The saturation field of a Heisenberg magnet on an infinite decorated chain of three sites per cell

Site i has spin sᵢ and spin vector Sᵢ (ħ = 1). H is the sum of h over all shifts of the site numbers by multiples of 3. When −BΣᵢ Sᵢᶻ is added, the fully polarized state is a ground state exactly when B ≥ B*. Enclose B* for
  (a) h = S₁·S₂ + S₂·S₃ + S₂·S₅ + S₂·S₆ + S₃·S₄ + S₃·S₆, with all spins 3/2
  (b) h = S₁·S₂ + S₂·S₃ + S₂·S₅ + S₂·S₆ + S₃·S₄ + S₃·S₆, with spin 1 on sites 1 and 3; 1/2 on site 2
  (c) h = S₁·S₂ + S₂·S₃ + S₂·S₅ + S₂·S₆ + 3S₃·S₄ + 2S₃·S₆, with spin 1/2 on sites 1 and 2; 1 on site 3
  (d) h = 2S₁·S₂ + 2S₂·S₃ + 2S₂·S₅ + 2S₂·S₆ + S₃·S₄ + 2S₃·S₆, with spin 1/2 on sites 1 and 2; 1 on site 3

Bounds are rounded outwards (lower ones down, upper ones up). Percentages come from the rounded numbers as printed.

(a) Put nᵢ = sᵢ − Sᵢᶻ ≥ 0 and let J be the couplings. Counted from the polarized state, the energy is Σ Jnᵢnⱼ + Σ (B − Σⱼ Jsⱼ)nᵢ plus the transverse exchange. With |A|² = A†A, that exchange is the cross part of W/2, where
  W = (5/52)|2S₁⁺ + S₂⁺|² + (7/26)|3S₁⁺ + S₂⁺|² + (5/52)|S₃⁺ + 2S₄⁺|² + (7/26)|S₃⁺ + 3S₄⁺|² + (1/4)|S₂⁺ + 2S₃⁺ + 2S₆⁺|² + (1/4)|2S₂⁺ + 2S₅⁺ + S₆⁺|² + translates.
The rest of W is Σ κᵢSᵢ⁻Sᵢ⁺, and Sᵢ⁻Sᵢ⁺ = nᵢ(2sᵢ + 1 − nᵢ) ≤ 2sᵢnᵢ. Both W and Σ Jnᵢnⱼ are nonnegative and can be dropped. So no number of flips lowers the energy once B ≥ Σⱼ Jsⱼ + κᵢsᵢ at every site:
site | Σⱼ Jsⱼ | κᵢ | field
1 | 3 | 5/13 + 63/26 + 5/13 + 63/26 = 73/13 | 297/26
2 | 15/2 | 5/52 + 7/26 + 1/4 + 1 + 1 = 34/13 | 297/26
3 | 15/2 | 5/52 + 7/26 + 1 + 1 + 1/4 = 34/13 | 297/26
So B* ≤ 297/26.

One magnon, made by Σ uᵢSᵢ⁻, lowers the energy if B < Σ Jsᵢsⱼ(uᵢ − uⱼ)²/Σ sᵢuᵢ². With u = (−1, 3, −3), changing sign from cell to cell,
  B* ≥ [(9/2)·4² + (27/4)·6²]/[(3/2)·1² + 3·3²] = 210/19 ≥ 11.0526.

Hence 11.0526 ≤ B* ≤ 11.4231, a gap of 3.4% of the lower bound.

(b) Now
  W = (1/2)|S₁⁺ + S₂⁺|² + (1/4)|S₁⁺ + 2S₂⁺|² + |S₂⁺ + S₅⁺|² + (1/4)|S₃⁺ + 4S₄⁺|² + |S₂⁺ + S₃⁺ + S₆⁺|² + translates.
It is enough that B reach these fields:
site | Σⱼ Jsⱼ | κᵢ | field
1 | 3/2 | 1/2 + 1/4 + 4 = 19/4 | 25/4
2 | 4 | 1/2 + 1 + 1 + 1 + 1 = 9/2 | 25/4
3 | 4 | 1/4 + 1 + 1 = 9/4 | 25/4
So B* ≤ 25/4.

With u = (1, −1, 4), changing sign from cell to cell,
  B* ≥ [(3/4)·2² + (3/2)·5² + (1/2)·3² + 8²]/[(3/2)·1² + 4²] = 218/35 ≥ 6.2285.

Hence 6.2285 ≤ B* ≤ 6.25, a gap of 0.35% of the lower bound.

(c) Now
  W = |S₁⁺ + S₂⁺|² + |S₂⁺ + S₅⁺|² + (3/4)|S₃⁺ + 4S₄⁺|² + |S₃⁺ + S₆⁺|² + |S₂⁺ + S₃⁺ + S₆⁺|² + translates.
It is enough that B reach these fields:
site | Σⱼ Jsⱼ | κᵢ | field
1 | 7/2 | 1 + 12 = 13 | 10
2 | 7/2 | 1 + 1 + 1 + 1 = 4 | 11/2
3 | 13/2 | 3/4 + 1 + 1 + 1 + 1 = 19/4 | 45/4
So B* ≤ 45/4.

With u = (2, 0, 5), changing sign from cell to cell,
  B* ≥ [(1/4)·2² + 5² + (3/2)·7² + 2·10²]/[(1/2)·2² + 5²] = 599/54 ≥ 11.0925.

Hence 11.0925 ≤ B* ≤ 11.25, a gap of 1.4% of the lower bound.

(d) Now
  W = |S₁⁺ + S₂⁺|² + (1/2)|2S₁⁺ + S₂⁺|² + 2|S₂⁺ + S₅⁺|² + (1/4)|S₃⁺ + 4S₄⁺|² + 2|S₂⁺ + S₃⁺ + S₆⁺|² + translates.
It is enough that B reach these fields:
site | Σⱼ Jsⱼ | κᵢ | field
1 | 2 | 1 + 2 + 4 = 7 | 11/2
2 | 7 | 1 + 1/2 + 2 + 2 + 2 = 15/2 | 43/4
3 | 13/2 | 1/4 + 2 + 2 = 17/4 | 43/4
So B* ≤ 43/4.

With u = (1, −1, 6), changing sign from cell to cell,
  B* ≥ [2² + (3/2)·7² + 5² + 2·12²]/[1² + 6²] = 781/74 ≥ 10.5540.

Hence 10.5540 ≤ B* ≤ 10.75, a gap of 1.9% of the lower bound.